Order of two Bloch levels at Γ in a face-centred cubic lattice with space group Fd3̄m

A particle in the infinite continuum has H = −∇² + V, with

V = −C₁
C₁ = sin(x + y) sin z + cos(x − y) cos z

Lengths are in units of a/2π and energies of (2πħ/a)²/2m, for a cube of side a. Reciprocal vectors G = (h, j, l) have integer entries that are all even or all odd, and |G|² = h² + j² + l².

At Bloch vector k = (0, 0, 0), sector A is even under (x, y, z) → (x + π/2, −y, z + π/2) and (z, y, x), and odd under (−z + π/2, y, −x + π/2). Sector B is even under (−z + π/2, y, −x + π/2) and (x + π/2, −y, z + π/2), and odd under (−x, y + π/2, z + π/2). Bound their lowest levels, E_A and E_B, and Δ = E_B − E_A.

Bounds and percentage ranges are rounded outwards (lower limits down, upper ones up). Percentages, and bounds on Δ for this V, come from the printed numbers.

Term by term V ≥ −(1×2) = −2, and subdividing the cell proves V ≥ v = −1.42.

Sector A has symmetrized waves of kinetic energy 3, 8, 8, …, of which nine are needed.

function | kinetic energy t | mean square
f₁ = cos(x + z) sin y | 3 | 1/4
f₂ = cos 2x sin 2y + sin 2y cos 2z | 8 | 1/2
f₃ = sin(2x + 2z) | 8 | 1/2
f₄ = sin(3x + z) cos y + sin(x + 3z) cos y | 11 | 1/2
f₅ = cos(3x − z) sin y + cos(x − 3z) sin y | 11 | 1/2
f₆ = cos(x + z) sin 3y | 11 | 1/4
f₇ = sin(2x + 2z) cos 2y | 12 | 1/4
f₈ = sin(3x + z) cos 3y + sin(x + 3z) cos 3y | 19 | 1/2
f₉ = cos(3x − z) sin 3y + cos(x − 3z) sin 3y | 19 | 1/2

C₁f₁ = (1/4) f₂ + (1/4) f₃ − (1/4) f₇
Vf₁ = −0.25 f₂ − 0.25 f₃ + 0.25 f₇
C₁f₂ = (1/2) f₁ + (1/4) f₄ + (1/4) f₅ + (1/2) f₆ − (1/4) f₈ + (1/4) f₉
Vf₂ = −0.5 f₁ − 0.25 f₄ − 0.25 f₅ − 0.5 f₆ + 0.25 f₈ − 0.25 f₉

So f₁ has energy θ = 3, and squared couplings (after normalization) w₂ = 0.25²×2 = 0.125, w₃ = 0.25²×2 = 0.125 and w₇ = 0.25² = 0.0625. Orthogonal to f₁ and f₂, H ≥ t + v ≥ 8 − 1.42 = 6.58. So E = 2.9326 is a lower bound if the Schur complement of H − E on f₁ and f₂ is nonnegative. Each other function lowers that by at most the product of its couplings over t + v − E, which leaves 1/4 × [[a, b], [b, c]], with
a = 0.0674 − 0.125/3.6474 − 0.0625/7.6474 ≥ 0.02495
c = 10.1348 − 0.5/6.6474 − 0.25/14.6474 ≥ 10.04251
b = −0.5
As a > 0 and ac ≥ b², E_A ≥ 2.9326. From above, f₁ + u f₂ has energy (3 − u + 16 u²)/(1 + 2 u²), and u = 0.05 gives E_A ≤ 2.9752.

Sector B starts at t = 3, 4, 8, …, of which five are needed.

function | t | mean square
g₁ = cos(x + y) cos z + sin(x − y) sin z | 3 | 1/2
g₂ = cos 2y | 4 | 1/2
g₃ = cos 2x cos 2z | 8 | 1/4
g₄ = sin(x + 3y) sin z + cos(x − 3y) cos z | 11 | 1/2
g₅ = sin 2x cos 2y sin 2z | 12 | 1/8

C₁g₁ = (1/2) g₂ + (1/2) g₃ + (1/2) g₅
Vg₁ = −0.5 g₂ − 0.5 g₃ − 0.5 g₅
C₁g₂ = (1/2) g₁ + (1/2) g₄
Vg₂ = −0.5 g₁ − 0.5 g₄

Here θ = 3, and w₂ = 0.5² = 0.25, w₃ = 0.5²/2 = 0.125 and w₅ = 0.5²/4 = 0.0625. Keeping g₁ and g₂, with E = 2.752 below 8 − 1.42:
a = 0.248 − 0.125/3.828 − 0.0625/7.828 ≥ 0.2073
c = 1.248 − 0.25/6.828 ≥ 1.2113
b = −0.5
As a > 0 and ac ≥ b², E_B ≥ 2.752. From above, g₁ + u g₂ has energy (3 − u + 4 u²)/(1 + u²), and u = 0.41 gives E_B ≤ 2.793.

So far −0.2232 ≤ Δ ≤ −0.1396, which already puts B lower. Now let P project on a sector's n functions of least kinetic energy, listed above or not. Ritz's upper bound ignores the rest. Schur's lower bound keeps the couplings to them, but lowers V to −1.42 among them. Aronszajn's lowers W = V + 1.42 ≥ 0 to WP(PWP)⁻¹PW, and also bounds the second level, which Temple's inequality needs.

sector | n | Ritz (upper) | Schur | Aronszajn | Temple | (upper − best lower)/splitting | time
A | 1 | 3.000 | 2.923 | 2.927 | 2.912 | 40% | 4 ms
A | 3 | 2.9505 | 2.9417 | 2.9418 | 2.9368 | 4.8% | 4 ms
A | 7 | 2.94336 | 2.94320 | 2.94321 | 2.94293 | 0.083% | 4 ms
A | 16 | 2.9432240 | 2.9432218 | 2.9432218 | 2.9432143 | 0.0012% | 5 ms
B | 1 | 3.00 | 2.23 | 2.35 | 1.73 | 358% | 4 ms
B | 3 | 2.773 | 2.760 | 2.760 | 2.707 | 7.2% | 5 ms
B | 8 | 2.761892 | 2.761878 | 2.761878 | 2.761731 | 0.0077% | 6 ms
B | 19 | 2.76187943 | 2.76187941 | 2.76187941 | 2.76187919 | 1.1×10⁻⁵% | 6 ms

Hence −0.18134459 ≤ Δ ≤ −0.18134237, and B is lower. Among all the levels at this k (uncertified), E_A is shared by bands 6 to 8 and E_B is shared by bands 3 to 5.

First-order perturbation theory gives Δ = 0, missing the splitting. Second order gives 3 − 0.25/5 − 0.0625/9 ≈ 2.943056 for A, which is provably too low, by 0.091% to 0.093% of |Δ|. For B it gives 3 − 0.25/1 − 0.125/5 − 0.0625/9 ≈ 2.718056, which is provably too low, by about 24% of |Δ|.

With λV in place of V, the two unrounded second-order sums predict Δ ≈ −0.225 λ².

λ | predicted | certified Δ
−1 | −0.225 | [−0.182, −0.181]
0.25 | −0.0141 | [−0.0139, −0.0138]
0.5 | −0.0563 | [−0.0528, −0.0527]
1 | −0.225 | [−0.182, −0.181]
2 | −0.900 | [−0.511, −0.510]
4 | −3.60 | [−1.12, −1.11]